Order of two Bloch levels at Γ in an orthorhombic lattice with space group Pca2₁

A particle in the infinite continuum has H = −∇² + V, with

V = C₁ + 1.5 C₂ − 1.5 C₃ − 1.5 C₄
C₁ = cos y
C₂ = sin x sin y
C₃ = cos x sin y cos z
C₄ = sin 2x cos y sin z

The coordinates are the phases bᵢ·r of the cell's reciprocal basis, so ∇² = ∂x² + 1.5∂y² + 2∂z², with energies in units of ħ²b₁²/2m. Reciprocal vectors G = (h, j, l) have integer entries, and |G|² = h² + 1.5j² + 2l².

At Bloch vector k = (0, 0, 0), sector A is even under (x, y, z) → (−x, −y, z + π), and odd under (−x + π, y, z + π). Sector B is even under (−x + π, y, z + π), and odd under (−x, −y, z + π). Bound their lowest levels, E_A and E_B, and Δ = E_B − E_A.

Bounds are rounded outwards (lower ones down, upper ones up). Percentages, and bounds on Δ for this V, come from the printed numbers.

Term by term V ≥ −(1×1 + 1.5×1 + 1.5×1 + 1.5×1) = −5.5, and subdividing the cell proves V ≥ v = −2.82.

Sector A has symmetrized waves of kinetic energy 1, 2.5, 3, …, of which 15 are needed.

function | kinetic energy t | mean square
f₁ = cos x | 1 | 1/2
f₂ = cos x cos y | 2.5 | 1/4
f₃ = sin x sin z | 3 | 1/4
f₄ = sin y cos z | 3.5 | 1/4
f₅ = sin x cos y sin z | 4.5 | 1/8
f₆ = sin 2x sin y | 5.5 | 1/4
f₇ = cos x cos 2y | 7 | 1/4
f₈ = cos 2x sin y cos z | 7.5 | 1/8
f₉ = sin 2y cos z | 8 | 1/4
f₁₀ = sin x cos 2y sin z | 9 | 1/8
f₁₁ = sin 2x sin 2y | 10 | 1/4
f₁₂ = sin 3x sin z | 11 | 1/4
f₁₃ = cos 2x sin 2y cos z | 12 | 1/8
f₁₄ = sin 3x cos y sin z | 12.5 | 1/8
f₁₅ = sin 3x cos 2y sin z | 17 | 1/8

C₁f₁ = f₂
C₂f₁ = (1/2) f₆
C₃f₁ = (1/2) f₄ + (1/2) f₈
C₄f₁ = (1/2) f₅ + (1/2) f₁₄
Vf₁ = f₂ − 0.75 f₄ − 0.75 f₅ + 0.75 f₆ − 0.75 f₈ − 0.75 f₁₄
C₁f₂ = (1/2) f₁ + (1/2) f₇
C₂f₂ = (1/4) f₁₁
C₃f₂ = (1/4) f₉ + (1/4) f₁₃
C₄f₂ = (1/4) f₃ + (1/4) f₁₀ + (1/4) f₁₂ + (1/4) f₁₅
Vf₂ = 0.5 f₁ − 0.375 f₃ + 0.5 f₇ − 0.375 f₉ − 0.375 f₁₀ + 0.375 f₁₁ − 0.375 f₁₂ − 0.375 f₁₃ − 0.375 f₁₅

So f₁ has energy θ = 1, and squared couplings (after normalization) w₂ = 1²/2 = 0.5, w₄ = 0.75²/2 = 0.28125, w₅ = 0.75²/4 = 0.140625, w₆ = 0.75²/2 = 0.28125, w₈ = 0.75²/4 = 0.140625 and w₁₄ = 0.75²/4 = 0.140625. Orthogonal to f₁ and f₂, H ≥ t + v ≥ 3 − 2.82 = 0.18. So E = 0.01 is a lower bound if the Schur complement of H − E on f₁ and f₂ is nonnegative. Each other function lowers that by at most the product of its couplings over t + v − E, which leaves 1/2 × [[a, b], [b, c]], with
a = 0.99 − 0.28125/0.67 − 0.140625/1.67 − 0.28125/2.67 − 0.140625/4.67 − 0.140625/9.67 ≥ 0.336
c = 1.245 − 0.0703125/0.17 − 0.125/4.17 − 0.0703125/5.17 − (9/256)/6.17 − 0.0703125/7.17 − 0.0703125/8.17 − (9/256)/9.17 − (9/256)/14.17 ≥ 0.757
b = 0.5
As a > 0 and ac ≥ b², E_A ≥ 0.01. From above, f₁ + u f₂ has energy (1 + u + 1.25 u²)/(1 + 0.5 u²), and u = −0.56 gives E_A ≤ 0.72.

Sector B starts at t = 1, 1.5, 2.5, …, of which twelve are needed.

function | t | mean square
g₁ = sin x | 1 | 1/2
g₂ = sin y | 1.5 | 1/2
g₃ = sin x cos y | 2.5 | 1/4
g₄ = cos x cos z | 3 | 1/4
g₅ = cos x cos y sin z | 4.5 | 1/8
g₆ = cos 2x sin y | 5.5 | 1/4
g₇ = sin 2y | 6 | 1/2
g₈ = sin x cos 2y | 7 | 1/4
g₉ = sin 2x sin y cos z | 7.5 | 1/8
g₁₀ = cos x cos 2y cos z | 9 | 1/8
g₁₁ = sin 2x sin 2y sin z | 12 | 1/8
g₁₂ = cos 3x cos y sin z | 12.5 | 1/8

C₁g₁ = g₃
C₂g₁ = (1/2) g₂ − (1/2) g₆
C₃g₁ = (1/2) g₉
C₄g₁ = (1/2) g₅ − (1/2) g₁₂
Vg₁ = 0.75 g₂ + g₃ − 0.75 g₅ − 0.75 g₆ − 0.75 g₉ + 0.75 g₁₂
C₁g₂ = (1/2) g₇
C₂g₂ = (1/2) g₁ − (1/2) g₈
C₃g₂ = (1/2) g₄ − (1/2) g₁₀
C₄g₂ = (1/2) g₁₁
Vg₂ = 0.75 g₁ − 0.75 g₄ + 0.5 g₇ − 0.75 g₈ + 0.75 g₁₀ − 0.75 g₁₁

Here θ = 1, and w₂ = 0.75² = 0.5625, w₃ = 1²/2 = 0.5, w₅ = 0.75²/4 = 0.140625, w₆ = 0.75²/2 = 0.28125, w₉ = 0.75²/4 = 0.140625 and w₁₂ = 0.75²/4 = 0.140625. Keeping g₁ and g₂, with E = −0.73 below 2.5 − 2.82:
a = 1.73 − 0.5/0.41 − 0.140625/2.41 − 0.28125/3.41 − 0.140625/5.41 − 0.140625/10.41 ≥ 0.33
c = 2.23 − 0.28125/0.91 − 0.25/3.91 − 0.28125/4.91 − 0.140625/6.91 − 0.140625/9.91 ≥ 1.765
b = 0.75
As a > 0 and ac ≥ b², E_B ≥ −0.73. From above, g₁ + u g₂ has energy (1 + 1.5 u + 1.5 u²)/(1 + u²), and u = −0.72 gives E_B ≤ 0.46.

So far −1.45 ≤ Δ ≤ 0.45, which leaves the order open. Now let P project on a sector's n functions of least kinetic energy, listed above or not. Ritz's upper bound ignores the rest. Schur's lower bound keeps the couplings to them, but lowers V to −2.82 among them. Aronszajn's lowers W = V + 2.82 ≥ 0 to WP(PWP)⁻¹PW, and also bounds the second level, which Temple's inequality needs.

sector | n | Ritz (upper) | Schur | Aronszajn | Temple | (upper − best lower)/splitting | time
A | 1 | 1.00 | −0.71 | −0.51 | no bound | 448% | 4 ms
A | 4 | 0.72 | −0.05 | 0.15 | no bound | 169% | 5 ms
A | 9 | 0.527 | 0.457 | 0.462 | 0.251 | 19% | 6 ms
A | 20 | 0.496 | 0.476 | 0.477 | 0.379 | 5.6% | 7 ms
A | 45 | 0.48073 | 0.48009 | 0.48011 | 0.47418 | 0.18% | 14 ms
A | 102 | 0.480191 | 0.480179 | 0.480179 | 0.479979 | 0.0036% | 32 ms
A | 227 | 0.48018024 | 0.48018023 | 0.48018022 | 0.48017996 | 3.0×10⁻⁶% | 0.1 s
B | 1 | 1.00 | −1.60 | −1.37 | no bound | 703% | 5 ms
B | 3 | 0.31 | −0.20 | −0.11 | no bound | 125% | 4 ms
B | 7 | 0.25 | 0.07 | 0.09 | −0.35 | 47% | 6 ms
B | 17 | 0.161 | 0.138 | 0.139 | 0.014 | 6.5% | 7 ms
B | 38 | 0.14398 | 0.14301 | 0.14303 | 0.13322 | 0.28% | 11 ms
B | 88 | 0.143173 | 0.143152 | 0.143152 | 0.142761 | 0.0062% | 27 ms
B | 196 | 0.14315383 | 0.14315379 | 0.14315379 | 0.14315283 | 1.2×10⁻⁵% | 0.1 s

Hence −0.33702645 ≤ Δ ≤ −0.33702640, and B is lower. Among all the levels at this k (uncertified), E_A is band 3 and E_B is band 2.

First-order perturbation theory gives Δ = 0, missing the splitting. Second order gives 1 − 0.5/1.5 − 0.28125/2.5 − 0.140625/3.5 − 0.28125/4.5 − 0.140625/6.5 − 0.140625/11.5 ≈ 0.4176 for A, which is provably too low, by about 19% of |Δ|. For B it gives 1 − 0.5625/0.5 − 0.5/1.5 − 0.140625/3.5 − 0.28125/4.5 − 0.140625/6.5 − 0.140625/11.5 ≈ −0.5949, which is provably too low, by about 219% of |Δ|.

With λV in place of V, the two unrounded second-order sums predict Δ ≈ −1.013 λ².

λ | predicted | certified Δ
−1 | −1.01 | [−0.338, −0.337]
0.25 | −0.0633 | [−0.0536, −0.0535]
0.5 | −0.253 | [−0.156, −0.155]
1 | −1.01 | [−0.338, −0.337]
2 | −4.05 | [−0.514, −0.513]
4 | −16.2 | [−0.514, −0.513]